The lowest D° level of four bosons on a centre of charge 10, by projecting the repulsion

Four identical spinless bosons of unit mass and charge −1 move around a fixed charge Z = 10. In the continuum and in atomic units, H = Σᵢ(pᵢ²/2 − 10/rᵢ) + Σᵢ<ⱼ 1/rᵢⱼ. The sector D° has L = 2 and odd parity, with multiplets at E₁ ≤ E₂ ≤ …. Enclose E₁.

Bounds and ranges are rounded outwards (lower ends down, upper ends up), with the blocks' levels rounded down. The shares kept and each step's gap come from the printed numbers.

Without repulsion the orbitals lie at −50/n², and D° begins with 1s²2p3d at −118.056; 1s²2p4d at −115.625. So E₁ ≥ −118.056. As Z → ∞ the lowest level becomes 1s²2p3d. The hydrogenic Slater integrals of 1s²2p3d, in units of Z, are F⁰ = 5/8 for 1s²; F⁰ = 59/243, G¹ = 112/2187 for 1s2p; F⁰ = 1819/16384, G² = 81/65536 for 1s3d; F⁰ = 207677/1953125, F² = 14502/390625, G¹ = 0.03737, G³ = 0.02180 for 2p3d.

For a projector P on pair functions, Cauchy–Schwarz gives 1/r₁₂ ≥ P(P r₁₂ P)⁻¹P (Bazley). With a single function this replaces ⟨1/r₁₂⟩ by 1/⟨r₁₂⟩. At Z = 10 the six pairs of 1s²2p3d D° are:
pair | number | ⟨1/r₁₂⟩ | ⟨r₁₂⟩ | share kept
1s² S | 1 | F⁰ = 6.250 | 0.2188 | 73%
1s2p P° | 2 | F⁰ + G¹/3 = 2.599 | 0.5108 | 75%
1s3d D | 2 | F⁰ + G²/5 = 1.113 | 1.061 | 85%
2p3d D° | 1 | F⁰ − F²/5 − G¹/5 + 3G³/35 = 0.9330 | 1.215 | 88%
Summed over pairs, that keeps 11.2 of a repulsion of 14.6.

Let P cover all pairs from 1s, 2p, 3d, so that a boson outside this set feels no repulsion. Lower all omitted orbitals of each l to the first of them, written for instance ≥4d (Fox). This comparison Hamiltonian splits into blocks. The inner block, with all four in the set, has six states, starting at −106.831. The others have infinitely degenerate levels. Here are the lowest few, one for each symmetry of the core, which is named by its largest component:
1s²2p P° + ≥4d: −103.987 − 50/16 ≥ −107.112
1s²3d D + ≥3p: −99.079 − 50/9 ≥ −104.635
1s² S + ≥3p, ≥4d: −95.412 − 50/9 − 50/16 ≥ −104.093
The first undercuts −106.831, so E₁ ≥ −107.112.

Next we add hydrogenic shells or compact orbitals r^(l+j) exp(−20r), j = 0, 1, …, whose one-boson levels are also replaced by lower bounds. Compact (1,1) means one s and one p in all. At each step E₁ lies above the lesser of the two block columns, and below full CI in the same orbitals, all verified in interval arithmetic. Gaps are relative to 13.448, the best CI energy's rise above −118.056, and times leave out the integrals and the other moves.
step | added | states | inner block's lowest level | lowest other block | CI | gap | seconds | other moves tried, and their gaps
1 | 1s, 2p, 3d | 6 | −106.831 | P° + ≥4d at −107.112 | −103.452 | 27% | 0.1 | –
2 | compact (1,1) | 30 | −105.698 | P° + ≥4d at −105.972 | −103.566 | 18% | 0.05 | 4d: 23%
3 | 4d | 92 | −105.716 | P° + ≥5d at −104.842 | −103.932 | 13% | 0.09 | compact (2,2,1): 13%
4 | compact (2,2,1) | 459 | −105.294 | P° + ≥5d at −104.412 | −104.105 | 8.8% | 0.1 | 3p, 5d: 9.0%
5 | 3p, 5d | 1268 | −105.167 | P° + ≥6d at −103.673 | −104.475 | 5.1% | 0.3 | compact (3,3,2,1): 6.2%; 4f: 8.8%
6 | compact (3,3,2,1) | 4590 | −104.976 | P° + ≥6d at −103.481 | −104.536 | 3.3% | 0.6 | 4p, 6d: 4.6%; 4f: 5.1%
7 | compact (5,4,3,2) | 13124 | −104.880 | P° + ≥6d at −103.389 | −104.572 | 2.3% | 2.2 | 4p, 6d: 2.9%; 4f: 3.2%
8 | compact (7,6,5,4,3) | 92252 | −104.779 | P° + ≥6d at −103.299 | −104.608 | 1.3% | 18 | 4p, 6d: 2.0%; 4f: 2.2%
Step 3 moves the limiting block's ≥4d to ≥5d, worth 50(1/16 − 1/25) = 1.13, and the bound, now set by the inner block, gains 0.256. Thus −104.779 ≤ E₁ ≤ −104.608, from step 8.

These diagnostics are uncertified, and use unrounded values. The last CI state's repulsion of 12.3 comes mainly from the pair symmetries below. The fourth column is the share that the projection misses in each step's own CI state. The last is how far the lowest inner level, whichever state that then is, falls if this symmetry's repulsion is dropped.
symmetry | pairs | repulsion | missed at steps 1–8 | fall
S | 1.00 | 5.94 | 27%, 6.5%, 6.5%, 3.2%, 3.2%, 2.3%, 1.8%, 1.2% | 6.02
P° | 2.00 | 3.99 | 24%, 15%, 15%, 6.8%, 3.8%, 1.7%, 1.1%, 0.52% | 4.53
D | 2.00 | 1.64 | 15%, 15%, 3.2%, 2.8%, 2.5%, 1.9%, 1.3%, 0.61% | 1.87
D° | 1.00 | 0.689 | 12%, 12%, 4.3%, 4.0%, 2.9%, 2.9%, 2.7%, 2.3% | 0.712
In all 0.12 is missed, 61% of it in S pairs, against a last gap of 0.171. Traces aside, the CI state (in brackets, the inner block's) has 1.999 (2.000) s, 1.000 (1.000) p and 1.000 (1.000) d bosons, and in unscreened orbitals it includes 77% (79%) 1s²2p3d, 15% (12%) 1s²2p4d, 5.9% (5.3%) 1s²3p3d and 0.84% (0.61%) 1s²3p4d.

A core with L = 0 and even parity can't couple with a free boson to D°. The D° continuum starts at the lowest P° level of three bosons, which a separate calculation puts in [−101.81, −101.80]. So E₁ is bound by 2.79 to 2.98. With the inner block's next level in place of its lowest, the lower bound on E₂ first clears −104.608 at step 4, with −104.412, and reaches −103.504 at step 8, which proves E₂ − E₁ ≥ 1.104.

Beyond first order, Δ = E₁ + (85/72)Z² − 1.46058Z lies in [−1.330, −1.158]. Projection and CI at other charges give:
Z = 6 (1s, 2p–3p, 3d–5d + 25 compact): E₁ in [−34.976, −34.905], Δ in [−1.240, −1.168]
Z = 18 (1s, 2p–3p, 3d–4d + 25 compact): E₁ in [−357.735, −357.325], Δ in [−1.526, −1.115]